A one-dimensional cluster A₃B₂ with contact forces

The real line holds three bosons A of mass 1 and two bosons B of mass 4. H = Σpᵢ²/2mᵢ + Σgᵢⱼδ(xᵢ − xⱼ) over ten pairs (ħ = 1), where g(AA) = 1, g(AB) = −3 and g(BB) = 0. Is A₃B₂ stable, and where is the bottom E of its spectrum?

Decimal bounds, including those on the margin of stability, are rounded outwards (lower ones down, upper ones up). Percentages come from the printed bounds.

A pair of reduced mass μ has the cusp exp(−κ|x|), with κ = −μg: κ(AA) = −1 × 1/2 = −1/2, κ(AB) = 3 × 4/5 = 12/5 and κ(BB) = 0 × 2 = 0. So AB is bound at −½ × 12/5 × 3 = −18/5.

Hall–Post: the internal kinetic energy is the sum of the pairs' relative ones with weights (mᵢ + mⱼ)/11, and each weight divides that pair's energy. Dropping the AA repulsion leaves E ≥ −6 × (18/5)/(5/11) = −1188/25 = −47.5200.

Barta: E is at least the least Hψ/ψ of any positive ψ. The product ψ of the ten cusps cancels every δ, and decays in each gap at the rate a = Σκ of the pairs spanning it. With vᵢ = −∂ᵢ ln ψ/mᵢ, the six orderings up to reflection have
ordering | a | v | Hψ/ψ = −Σ½mv² | probability, rounded to sum to 1
AAABB | 19/5, 43/5, 72/5, 36/5 | −19/5, −24/5, −29/5, 9/5, 9/5 | −361/50 − 288/25 − 841/50 − 162/25 − 162/25 = −1213/25 | 0.0673
AABAB | 19/5, 43/5, 31/5, 36/5 | −19/5, −24/5, 3/5, −1, 9/5 | −361/50 − 288/25 − 18/25 − 1/2 − 162/25 = −661/25 | 0.1564
AABBA | 19/5, 43/5, 31/5, 19/5 | −19/5, −24/5, 3/5, 3/5, 19/5 | −361/50 − 288/25 − 18/25 − 18/25 − 361/50 = −137/5 | 0.2964
ABAAB | 19/5, 31/5, 31/5, 36/5 | −19/5, −3/5, 0, −1, 9/5 | −361/50 − 18/25 − 1/2 − 162/25 = −373/25 | 0.2170
ABABA | 19/5, 31/5, 31/5, 19/5 | −19/5, −3/5, 0, 3/5, 19/5 | −361/50 − 18/25 − 18/25 − 361/50 = −397/25 | 0.2056
BAAAB | 36/5, 31/5, 31/5, 36/5 | −9/5, 1, 0, −1, 9/5 | −162/25 − 1/2 − 1/2 − 162/25 = −349/25 | 0.0573
The least value, in AAABB, proves E ≥ −1213/25 = −48.5200. The probabilities go as 1/Πa, halved for ABABA and BAAAB with no separate mirror image, and averaging with their unrounded values gives E ≤ −22.8266.

The v need not be a gradient. Squaring ∂ᵢ + mᵢvᵢ proves E ≥ −max Σ½mv² whenever the separation speeds of two neighbours, before and after their exchange, add up to at least −2g: −2 for AA, 6 for AB and 0 for BB. The optimum rounds to this, with v reversed and negated in mirror images.
ordering | v | Σ½mv²
AAABB | −2.39, −3.39, −4.39, 1.27, 1.27 | 24.68975
AABAB | −3.3, −4.3, −0.32, 0.02, 2.22 | 24.7518
AABBA | −3.34, −4.34, 0.43, 0.43, 4.23 | 24.68165
ABAAB | −4.03, −1.47, 0.55, −0.45, 2.45 | 24.69975
ABABA | −4.33, −1.23, 0, 1.23, 4.33 | 24.8005
BAAAB | −2.44, 1, 0, −1, 2.44 | 24.8144
In AABBA, for instance, AA has 2 × (−1) = −2, AB has 4.77 + 1.23 = 6 with ABABA, BB has 2 × 0 = 0 and BA has 3.8 + 2.2 = 6 with AABAB. Hence E ≥ −24.8144.

For an upper bound, let the rate in a gap depend freely on the two groups that it separates: a = 3.8 for A–A₂B₂, 8.2 for B–A₃B, 8.1 for A₂–AB₂, 7.6 for AB–A₂B and 12.8 for B₂–A₃.
ordering | probability, rounded to sum to 1 | v | Σ½mv² | contacts Σga
AAABB | 0.0956 | −3.8, −4.3, −4.7, 1.15, 2.05 | 38.56 | 3.8 + 8.1 − 38.4 = −26.5
AABAB | 0.1609 | −3.8, −4.3, 0.125, −0.6, 2.05 | 25.08 | 3.8 − 24.3 − 22.8 − 24.6 = −67.9
AABBA | 0.3473 | −3.8, −4.3, 0.125, 0.95, 3.8 | 25.52 | 3.8 − 24.3 − 11.4 = −31.9
ABAAB | 0.1715 | −3.8, −0.95, 0, −0.6, 2.05 | 17.61 | −11.4 − 22.8 + 7.6 − 24.6 = −51.2
ABABA | 0.1850 | −3.8, −0.95, 0, 0.95, 3.8 | 18.05 | −11.4 − 22.8 − 22.8 − 11.4 = −68.4
BAAAB | 0.0397 | −2.05, 0.6, 0, −0.6, 2.05 | 17.17 | −24.6 + 7.6 + 7.6 − 24.6 = −34
The unrounded entries give E ≤ −23.6997, and sums of 3, 8 and 24 such functions, with identical particles told apart and then symmetrized, give −23.8127, −24.0159 and −24.0756 (4.7 s).

Against E ≤ −24.0756, relative gaps are 97% for Hall–Post, 102% for Barta and 2.7% for the unrounded v, whose bound is −24.7191 (10 ms). Dropping the AA repulsion lowers that to −30.193. Uncertified, the optimum's multipliers (and the trial state) give probability 0.363 (0.341) to AABBA, 0.174 (0.178) to AABAB and 0.151 (0.175) to ABABA, the trial state's three likeliest orderings, while ⟨δ⟩ is 1.58 (1.65) for AA, 3.01 (2.95) for AB and 2.93 (3.28) for BB.

The same bound on the fragments gives thresholds of at least −17.4104 for A + A₂B₂, at least −9.8500 for AB + A₂B, at least −9.0000 for A₂ + AB₂, at least −8.1395 for B + A₃B and 0 for B₂ + A₃. So A₃B₂ is stable, by at least 6.6652, or about 28% of |E|.